Is there a bond in the 12mπ state of BH⁵⁺?

An electron in ℝ³ has H = −½Δ − 5/r_A − 1/r_B in atomic units, with A and B fixed R apart. In ξ = (r_A+r_B)/R and η = (r_B−r_A)/R, the level that becomes 12m in the united atom, 12mπ, has axial angular momentum m = 1, 2 nodes in ξ and 8 nodes in η. With its energy E(R), does W = E + 5/R have a well, or dip under its limit at infinite R?

Bounds are rounded outwards (lower ones down, upper ones up), with distances after "good to" rounded up. The percentage and the limit on t come from the printed numbers, and are rounded down.

The levels 4pπ, 5dπ, … differ only in η nodes and never cross. At large R the first 8 go to A's n = 4 to 11, so 12mπ ends at −25/288 on A, with n = 12 and parabolic numbers n₁ = 2, n₂ = 8. There W ≈ −0.08681 + 4/R − 108/(5R²) − 5256/(25R³) (uncertified), which repels at long range through the charges 1 and 4 of the fragments.

With E = −2p²/R², 2r_Ar_B(H−E) is the sum of X = −∂(ξ²−1)∂ + 1/(ξ²−1) + p²(ξ²−1) − 6Rξ on ξ > 1 and Y = −∂(1−η²)∂ + 1/(1−η²) + p²(1−η²) − 4Rη on |η| < 1. X's third eigenvalue α and Y's ninth β grow with p and cancel at the level, so 12mπ lies above a trial energy exactly when α + β > 0 there. On Laguerre and Legendre series, X and Y are diagonal plus a sum of squares. Dropping the squares beyond a cut gives exact floors under α and β, and zeroing the coefficients beyond it gives ceilings. At R = 28, cuts at N Laguerre and L Legendre terms give:
N | L | W ≥ | W ≤ | above −25/288?
4 | 10 | −0.045 | 0.090 | yes
5 | 12 | 0.002 | 0.053 | yes
5 | 14 | 0.021 | 0.043 | yes
6 | 16 | 0.034 | 0.038 | yes
7 | 18 | 0.036 | 0.037 | yes

By the virial theorem the product RE falls as R grows, with slope −⟨−½Δ⟩. So a floor under E at R keeps W ≥ −25/288 inwards as far as (RE + 5)/(−25/288). From R = 200:
E(200) ≥ −0.0924, so RW ≥ 200×(−0.0924) + 5 = −13.48, good to 156.
E(156) ≥ −0.0942, so RW ≥ 156×(−0.0942) + 5 = −9.6952, good to 112.
E(112) ≥ −0.0976, so RW ≥ 112×(−0.0976) + 5 = −5.9312, good to 69.
E(69) ≥ −0.107, so RW ≥ 69×(−0.107) + 5 = −2.383, good to 28.
E(28) ≥ −0.143, so RW ≥ 28×(−0.143) + 5 = 0.996, which isn't negative.
These 5 steps (60 ms) prove W ≥ −25/288 for all R ≤ 200. They exclude neither a well above −25/288 nor one beyond 200. The 4/R alone would allow steps of 4/(25/288) ≈ 46.1; the first is 44, and the shortest but the last 41.

At R = 28, E ≤ −0.1420 lies at least 0.0551 under −25/288, which is at least 30.8% of the repulsion 5/28. Multiplying both charges by t and dividing R by t multiplies E by t² and the repulsion by t³, so 12mπ would dip under its limit for t < 0.308.